What does it cost to align the spins of Bi¹³⁺?

The bismuth ion Bi¹³⁺ has 70 electrons and a fixed nucleus, with H = Σᵢ(−½∇ᵢ² − 83/rᵢ) + W (continuum, nonrelativistic, atomic units), where W sums 1/rᵢⱼ over 2415 pairs. Bound the lowest energy E(S) at total spin S = 0, 5, 11, 16, 21, 26, 30, 34 and 35, and compare it with the ground state's, E₀.

Bounds, including those on the percentage cost of full polarization, are rounded outwards (lower ones down, upper ones up). Gaps and percentages come from the printed numbers.

The Hartree–Fock determinant [Xe] 4f¹⁴ 5d² ³F gives E₀ ≤ −20044. A multiplet of spin S or more has a component with 35 + S electrons up and 35 − S down, which fill levels separately. Without W, shell n holds n² of each at −3444.5/n²:

S | up, by shell | down, by shell | Σ 1/(2n²) | E(S) ≥
0 | 1 + 4 + 9 + 16 + 5 | 1 + 4 + 9 + 16 + 5 | 21/5 | −28934
5 | 1 + 4 + 9 + 16 + 10 | 1 + 4 + 9 + 16 | 21/5 | −28934
11 | 1 + 4 + 9 + 16 + 16 | 1 + 4 + 9 + 10 | 1653/400 | −28469
16 | 1 + 4 + 9 + 16 + 21 | 1 + 4 + 9 + 5 | 3261/800 | −28082
21 | 1 + 4 + 9 + 16 + 25 + 1 | 1 + 4 + 9 | 289/72 | −27652
26 | 1 + 4 + 9 + 16 + 25 + 6 | 1 + 4 + 4 | 137/36 | −26217
30 | 1 + 4 + 9 + 16 + 25 + 10 | 1 + 4 | 131/36 | −25069
34 | 1 + 4 + 9 + 16 + 25 + 14 | 1 | 115/36 | −22007
35 | 1 + 4 + 9 + 16 + 25 + 15 | 0 | 65/24 | −18658

This already excludes S = 35 for the ground state. Smearing the 70 electrons to Gaussians of width s lowers their repulsion, and their difference from a screening charge (charges q shaped like exp(−r²/a²)) has a positive Coulomb energy. Dropping that square gives Onsager's inequality W ≥ Σᵢu(rᵢ) − D, with u(r) = maxₛ[Σq erf(r/√(a² + s²))/r − 1/(√(2π)s)] and D = ΣΣqq′/√(π(a² + a′²)). That leaves independent electrons, whose lowest levels we add up. In −½∇² − 83/r + u with no condition on the spin, (q, a) = (3.6, 0.025), (13.8, 0.09), (30.8, 0.27), (21.5, 0.63) gives D ≤ 7246.84 and, per electron, the lower bounds 1s² −3014.33, 2s² −522.13, 2p⁶ −505.08, 3s² −134.17, 3p⁶ −125.69, 3d¹⁰ −109.45, 4s² −38.36, 4p⁶ −34.52, 4d¹⁰ −27.30, 4f¹⁴ −17.39, 5s² −13.96, 5p⁶ −12.49, 5d² −9.91, so E₀ ≥ −13143.36 − 7246.84 ≥ −20391.

Refitting the screening for each S, and taking a determinant of that spin, brackets each excitation energy:

S | determinant | E(S) ≤ | E(S) ≥ | E(S) − E₀
0 | [Xe] 4f¹⁴ 5d² | −20044 | −20391 | 0 to 347
5 | [Kr] 4d¹⁰ 4f¹⁴ 5s 5p³ 5d⁵ 6s | −20031 | −20376 | 0 to 360
11 | [Kr] 4d¹⁰ 4f⁸ 5s 5p³ 5d⁵ 5f⁷ | −19967 | −20301 | 0 to 424
16 | [Kr] 4d⁶ 4f⁷ 5s 5p³ 5d⁵ 5f⁷ 6s 6p³ 6d | −19855 | −20177 | 0 to 536
21 | [Ar] 3d¹⁰ 4s 4p³ 4d⁵ 4f⁷ 5s 5p³ 5d⁵ 5f⁷ 5g⁴ 6s 6p³ 6d² | −19679 | −19986 | 58 to 712
26 | [Ar] 3d⁵ 4s 4p³ 4d⁵ 4f⁷ 5s 5p³ 5d⁵ 5f⁷ 5g⁹ 6s 6p³ 6d² | −19070 | −19349 | 695 to 1321
30 | [Ne] 3s 3p³ 3d⁵ 4s 4p³ 4d⁵ 4f⁷ 5s 5p³ 5d⁵ 5f⁷ 5g⁹ 6s 6p³ 6d⁵ 6f | −18475 | −18726 | 1318 to 1916
34 | 1s² 2s 2p³ 3s 3p³ 3d⁵ 4s 4p³ 4d⁵ 4f⁷ 5s 5p³ 5d⁵ 5f⁷ 5g⁹ 6s 6p³ 6d⁵ 6f⁵ | −16227 | −16421 | 3623 to 4164
35 | 1s 2s 2p³ 3s 3p³ 3d⁵ 4s 4p³ 4d⁵ 4f⁷ 5s 5p³ 5d⁵ 5f⁷ 5g⁹ 6s 6p³ 6d⁵ 6f⁶ | −13117 | −13279 | 6765 to 7274

Here are the certificates for four of these rows. For S = 16, (q, a) = (3.6, 0.025), (13.6, 0.09), (26.4, 0.25), (25.8, 0.78) and D ≤ 6599.21 (the unrounded sum of self-energies near 207, 820, 1112, 340 and cross terms near 591, 427, 134, 1525, 504, 938). For S = 21, (q, a) = (3, 0.023), (11, 0.078), (24.2, 0.21), (30.9, 0.74) and D ≤ 6342.47 (the unrounded sum of self-energies near 156, 619, 1113, 515 and cross terms near 458, 388, 141, 1341, 515, 1097). For S = 30, (q, a) = (2.8, 0.022), (10.3, 0.075), (20.8, 0.25), (35.2, 0.74) and D ≤ 5427.21 (the unrounded sum of self-energies near 142, 564, 690, 668 and cross terms near 416, 262, 150, 926, 550, 1058). For S = 35, (q, a) = (3.2, 0.037), (12.1, 0.13), (27.1, 0.37), (27.3, 0.92) and D ≤ 4554.73 (the unrounded sum of self-energies near 110, 449, 792, 323 and cross terms near 323, 263, 107, 943, 401, 842). Lower bounds on the filled levels:

subshell | S = 16 | S = 21 | S = 30 | S = 35
1s | 1↑ 1↓ −3027.54 | 1↑ 1↓ −3035.08 | 1↑ 1↓ −3073.45 | 1↑ −3165.59
2s | 1↑ 1↓ −535.04 | 1↑ 1↓ −541.49 | 1↑ 1↓ −575.45 | 1↑ −622.16
2p | 3↑ 3↓ −518.06 | 3↑ 3↓ −524.73 | 3↑ 3↓ −559.93 | 3↑ −613.46
3s | 1↑ 1↓ −146.38 | 1↑ 1↓ −151.62 | 1↑ −173.14 | 1↑ −192.34
3p | 3↑ 3↓ −137.96 | 3↑ 3↓ −143.34 | 3↑ −165.95 | 3↑ −187.14
3d | 5↑ 5↓ −121.89 | 5↑ 5↓ −127.50 | 5↑ −152.89 | 5↑ −176.93
4s | 1↑ 1↓ −47.52 | 1↑ −50.99 | 1↑ −60.00 | 1↑ −67.77
4p | 3↑ 3↓ −43.68 | 3↑ −47.19 | 3↑ −56.48 | 3↑ −64.82
4d | 5↑ 1↓ −36.52 | 5↑ −40.10 | 5↑ −50.11 | 5↑ −59.07
4f | 7↑ −26.95 | 7↑ −30.71 | 7↑ −41.99 | 7↑ −50.78
5s | 1↑ −17.93 | 1↑ −19.23 | 1↑ −22.33 | 1↑ −25.47
5p | 3↑ −16.28 | 3↑ −17.54 | 3↑ −20.64 | 3↑ −23.90
5d | 5↑ −13.30 | 5↑ −14.49 | 5↑ −17.59 | 5↑ −20.86
5f | 7↑ −9.62 | 7↑ −10.69 | 7↑ −13.66 | 7↑ −16.56
5g | empty | 6↑ −7.03 | 9↑ −9.02 | 9↑ −11.21
6s | 1↑ −8.46 | 1↑ −8.95 | 1↑ −9.87 | 1↑ −10.90
6p | 3↑ −7.78 | 3↑ −8.24 | 3↑ −9.13 | 3↑ −10.15
6d | 1↑ −6.58 | empty | 5↑ −7.83 | 5↑ −8.75
6f | empty | empty | 1↑ −6.24 | 6↑ −6.88

So E(16) ≥ −13576.82 − 6599.21 ≥ −20177, E(21) ≥ −13642.81 − 6342.47 ≥ −19986, E(30) ≥ −13298.39 − 5427.21 ≥ −18726 and E(35) ≥ −8724.24 − 4554.73 ≥ −13279. As −19986 > −20044, every ground state of Bi¹³⁺ has S ≤ 20. S = 16 is not excluded: its determinant is 189 above the best one, but its gap is 322. Between neighbouring rows the bounds prove E(21) < E(26), E(26) < E(30), E(30) < E(34) and E(34) < E(35).

Each gap, split by evaluating the steps in the determinant, against its exchange energy X (uncertified):

S | gap | smearing loss | dropped square | the rest | X | gap/X
0 | 347 | 151 | 193 | 3 | 358 | 0.97
5 | 345 | 150 | 192 | 3 | 358 | 0.96
11 | 334 | 144 | 186 | 4 | 353 | 0.95
16 | 322 | 139 | 180 | 3 | 348 | 0.93
21 | 307 | 131 | 173 | 3 | 347 | 0.88
26 | 279 | 118 | 158 | 3 | 333 | 0.84
30 | 251 | 104 | 145 | 2 | 328 | 0.77
34 | 194 | 78 | 115 | 1 | 303 | 0.64
35 | 162 | 60 | 101 | 1 | 283 | 0.57

From S = 0 to 35 the antiparallel pairs, which no Fermi hole keeps apart, go from 1225 to 0, and the smearing loss from 42% to 21% of X. Full polarization costs between 33.7% and 35.7% of the total binding energy.